Temple's inequality for a three-term power-law potential in three dimensions

(a) A particle in three dimensions has H = −∇² + V with V = r² − r − 1/r (ħ²/2m = 1). E₀ is its lowest energy. Enclose E₀ from the mean and variance of H in simple states, with a proved bound on the next level.
(b) E₀ is its lowest energy with angular momentum ℓ = 1. The rest is as in (a).

Bounds are rounded outwards (lower ones down, upper ones up), ρ is rounded down, and energy variances are rounded up. Gaps and percentages come from the rounded numbers as printed.

(a) The ground state has no node, so work among radial states. Here ∇²ψ = ψ″ + 2ψ′/r, with weight r².

Let E₁ be the next level in this sector. The isotonic potential V₀ = 49r²/64 − 55/(256r²) has levels eₙ = (7/8)(4n + 19/8). Since
  r²(V − V₀ + 5/3) = 15r⁴/64 − r³ + 5r²/3 − r + 55/256 = (r − 1/2)²[(15/64)(r − 49/30)² + 139/640] + 13r/384 + 13/3072 ≥ 0
min–max gives E₁ ≥ 357/64 − 5/3 = 751/192.

If E₁ ≥ ρ, then (H − E₀)(H − ρ) ≥ 0, so a state of mean energy η < ρ and variance σ² gives Temple's bounds η − σ²/(ρ − η) ≤ E₀ ≤ η. Take ρ = 23/6.

For ψ = φ = e^(−5r/4), (H + 25/16)ψ = (r² − r + 3/(2r))φ. Averaging over the normalized φ², ⟨rⁿ⁺¹⟩/⟨rⁿ⟩ = 2(n + 3)/5, so ⟨1/r²⟩ = 25/8, ⟨1/r⟩ = 5/4, ⟨r⟩ = 6/5, ⟨r²⟩ = 48/25, ⟨r³⟩ = 96/25 and ⟨r⁴⟩ = 1152/125. Then
  (ψ, (H + 25/16)ψ) = ⟨r² − r + 3/(2r)⟩ = 48/25 − 6/5 + 15/8 = 519/200
  ‖(H + 25/16)ψ‖² = ⟨r⁴ − 2r³ + r² + 3r − 3 + 9/(4r²)⟩ = 1152/125 − 192/25 + 48/25 + 18/5 − 3 + 225/32 = 44349/4000
so η = −25/16 + 519/200 = 413/400 and σ² = 44349/4000 − (519/200)² < 4.36. Thus E₀ ≥ 413/400 − 4.36/(23/6 − 413/400) > −0.53.

For ψ = (1 + 3r/2)φ with φ = e^(−2r), (H − 1)ψ = (3r³/2 − r²/2 − 17r/2 + 11/2)φ. Averaging over the normalized φ², ⟨rⁿ⁺¹⟩/⟨rⁿ⟩ = (n + 3)/4, so ⟨r⟩ = 3/4, ⟨r²⟩ = 3/4, ⟨r³⟩ = 15/16, ⟨r⁴⟩ = 45/32, ⟨r⁵⟩ = 315/128 and ⟨r⁶⟩ = 315/64. Then
  ‖ψ‖² = ⟨9r²/4 + 3r + 1⟩ = 27/16 + 9/4 + 1 = 79/16
  (ψ, (H − 1)ψ) = ⟨9r⁴/4 + 3r³/4 − 53r²/4 − r/4 + 11/2⟩ = 405/128 + 45/64 − 159/16 − 3/16 + 11/2 = −97/128
  ‖(H − 1)ψ‖² = ⟨9r⁶/4 − 3r⁵/2 − 101r⁴/4 + 25r³ + 267r²/4 − 187r/2 + 121/4⟩ = 2835/256 − 945/256 − 4545/128 + 375/16 + 801/16 − 561/8 + 121/4 = 11/2
so η = 1 + (−97/128)/(79/16) = 535/632 and σ² = (11/2)/(79/16) − (97/632)² < 1.1. Thus E₀ ≥ 535/632 − 1.1/(23/6 − 535/632) > 0.47.

So 0.47 ≤ E₀ ≤ 0.85, a gap of 25% of the kinetic energy (1.52). Numerically (uncertified) E₀ ≈ 0.726. On the same scale the lower bounds −0.53 and 0.47 miss it by 83% and 17%, and the upper bounds 1.04 and 0.85 by 21% and 8.2%. With the numerical E₁ ≈ 4.341 for ρ, the last state would give about 0.532 (uncertified).

(b) Writing ψ = rYf(r), with Y a spherical harmonic, makes f a radial function in 5 dimensions, with ∇²f = f″ + 4f′/r and weight r⁴.

The isotonic potential V₀ = 49r²/64 − 351/(1600r²) has levels eₙ = (7/8)(4n + 97/20). Since
  r²(V − V₀ + 8/5) = 15r⁴/64 − r³ + 8r²/5 − r + 351/1600 = (r − 3/5)²[(15/64)(r − 43/27)² + 29/1944] + r³/36 + r²/96 ≥ 0
min–max gives E₁ ≥ 1239/160 − 8/5 = 983/160.

Take ρ = 49/8.

For f = φ = e^(−3r/2), (H + 9/4)f = (r² − r + 5/r)φ. Averaging over the normalized φ², ⟨rⁿ⁺¹⟩/⟨rⁿ⟩ = (n + 5)/3, so ⟨1/r²⟩ = 3/4, ⟨1/r⟩ = 3/4, ⟨r⟩ = 5/3, ⟨r²⟩ = 10/3, ⟨r³⟩ = 70/9 and ⟨r⁴⟩ = 560/27. Then
  (f, (H + 9/4)f) = ⟨r² − r + 5/r⟩ = 10/3 − 5/3 + 15/4 = 65/12
  ‖(H + 9/4)f‖² = ⟨r⁴ − 2r³ + r² + 10r − 10 + 25/r²⟩ = 560/27 − 140/9 + 10/3 + 50/3 − 10 + 75/4 = 3665/108
so η = −9/4 + 65/12 = 19/6 and σ² = 3665/108 − (65/12)² = 1985/432. Thus E₀ ≥ 19/6 − (1985/432)/(49/8 − 19/6) = 1031/639 > 1.61.

For f = (1 + 4r)φ with φ = e^(−2r), (H − 3)f = (4r³ − 3r² − 29r + 37 − 9/r)φ. Averaging over the normalized φ², ⟨rⁿ⁺¹⟩/⟨rⁿ⟩ = (n + 5)/4, so ⟨1/r²⟩ = 4/3, ⟨1/r⟩ = 1, ⟨r⟩ = 5/4, ⟨r²⟩ = 15/8, ⟨r³⟩ = 105/32, ⟨r⁴⟩ = 105/16, ⟨r⁵⟩ = 945/64 and ⟨r⁶⟩ = 4725/128. Then
  ‖f‖² = ⟨16r² + 8r + 1⟩ = 30 + 10 + 1 = 41
  (f, (H − 3)f) = ⟨16r⁴ − 8r³ − 119r² + 119r + 1 − 9/r⟩ = 105 − 105/4 − 1785/8 + 595/4 + 1 − 9 = −29/8
  ‖(H − 3)f‖² = ⟨16r⁶ − 24r⁵ − 223r⁴ + 470r³ + 547r² − 2092r + 1891 − 666/r + 81/r²⟩ = 4725/8 − 2835/8 − 23415/16 + 24675/16 + 8205/8 − 2615 + 1891 − 666 + 108 = 469/8
so η = 3 + (−29/8)/41 = 955/328 and σ² = (469/8)/41 − (29/328)² < 1.43. Thus E₀ ≥ 955/328 − 1.43/(49/8 − 955/328) > 2.46.

So 2.46 ≤ E₀ ≤ 2.92, a gap of 20% of the kinetic energy (2.30). Numerically (uncertified) E₀ ≈ 2.726. On the same scale the lower bounds 1.61 and 2.46 miss it by 49% and 12%, and the upper bounds 3.17 and 2.92 by 19% and 8.4%. With the numerical E₁ ≈ 6.341 for ρ, the last state would give about 2.495 (uncertified).